The saturation field of a Heisenberg magnet on an infinite zigzag ladder

Site i has spin sᵢ and spin vector Sᵢ (ħ = 1). H is the sum of h over all shifts of the site numbers by multiples of 2. When −BΣᵢ Sᵢᶻ is added, the fully polarized state is a ground state exactly when B ≥ B*. Enclose B* for
  (a) h = S₁·S₂ + S₁·S₃ + S₂·S₃ + S₂·S₄, with all spins 3/2
  (b) h = S₁·S₂ + 2S₁·S₃ + S₂·S₃ + S₂·S₄, with all spins 1
  (c) h = S₁·S₂ + 2S₁·S₃ + 2S₂·S₃ + S₂·S₄, with spin 1/2 on site 1; 5/2 on site 2
  (d) h = S₁·S₂ + S₁·S₃ + S₂·S₃ + S₂·S₄, with spin 1/2 on site 1; 3/2 on site 2

Bounds are rounded outwards (lower ones down, upper ones up). Percentages come from the rounded numbers as printed.

(a) Put nᵢ = sᵢ − Sᵢᶻ ≥ 0 and let J be the couplings. Counted from the polarized state, the energy is Σ Jnᵢnⱼ + Σ (B − Σⱼ Jsⱼ)nᵢ plus the transverse exchange. With |A|² = A†A, that exchange is the cross part of W/2, where
  W = (1/4)|2S₁⁺ + S₂⁺ + 2S₃⁺|² + (1/4)|2S₂⁺ + S₃⁺ + 2S₄⁺|² + translates.
The rest of W is Σ κᵢSᵢ⁻Sᵢ⁺, and Sᵢ⁻Sᵢ⁺ = nᵢ(2sᵢ + 1 − nᵢ) ≤ 2sᵢnᵢ. Both W and Σ Jnᵢnⱼ are nonnegative and can be dropped. So no number of flips lowers the energy once B ≥ Σⱼ Jsⱼ + κᵢsᵢ at every site:
site | Σⱼ Jsⱼ | κᵢ | field
1 | 6 | 1 + 1 + 1/4 = 9/4 | 75/8
2 | 6 | 1/4 + 1 + 1 = 9/4 | 75/8
So B* ≤ 75/8.

One magnon, made by Σ uᵢSᵢ⁻, lowers the energy if B < Σ Jsᵢsⱼ(uᵢ − uⱼ)²/Σ sᵢuᵢ². With u = (1, 0), changing sign from cell to cell,
  B* ≥ [(9/2)·1² + (9/4)·2²]/[(3/2)·1²] = 9.

Hence 9 ≤ B* ≤ 9.375, a gap of 4.2% of the lower bound.

(b) Now
  W = |S₁⁺ + S₃⁺|² + |S₂⁺ + S₄⁺|² + |S₁⁺ + S₂⁺ + S₃⁺|² + translates.
It is enough that B reach these fields:
site | Σⱼ Jsⱼ | κᵢ | field
1 | 6 | 1 + 1 + 1 + 1 = 4 | 10
2 | 4 | 1 + 1 + 1 = 3 | 7
So B* ≤ 10.

With u = (1, 0), changing sign from cell to cell,
  B* ≥ [2·1² + 2·2²]/[1²] = 10. The bounds meet, so B* = 10.

(c) Now
  W = 2|S₁⁺ + S₃⁺|² + (3/22)|S₂⁺ + 2S₃⁺|² + (5/22)|2S₂⁺ + 2S₃⁺ + S₄⁺|² + (1/11)|3S₂⁺ + 3S₃⁺ + 2S₄⁺|² + translates.
It is enough that B reach these fields:
site | Σⱼ Jsⱼ | κᵢ | field
1 | 19/2 | 2 + 2 + 6/11 + 10/11 + 9/11 = 69/11 | 139/11
2 | 13/2 | 3/22 + 10/11 + 5/22 + 9/11 + 4/11 = 27/11 | 139/11
So B* ≤ 139/11.

With u = (2, 1), changing sign from cell to cell,
  B* ≥ [(5/4)·1² + (1/2)·4² + (5/2)·3² + (25/4)·2²]/[(1/2)·2² + (5/2)·1²] = 227/18 ≥ 12.6111.

Hence 12.6111 ≤ B* ≤ 12.6364, a gap of 0.20% of the lower bound.

(d) Now
  W = |S₁⁺ + S₃⁺|² + |S₂⁺ + S₃⁺ + S₄⁺|² + translates.
It is enough that B reach these fields:
site | Σⱼ Jsⱼ | κᵢ | field
1 | 4 | 1 + 1 + 1 = 3 | 11/2
2 | 4 | 1 + 1 = 2 | 7
So B* ≤ 7.

With u = (0, 1), changing sign from cell to cell,
  B* ≥ [(3/2)·1² + (9/4)·2²]/[(3/2)·1²] = 7. The bounds meet, so B* = 7.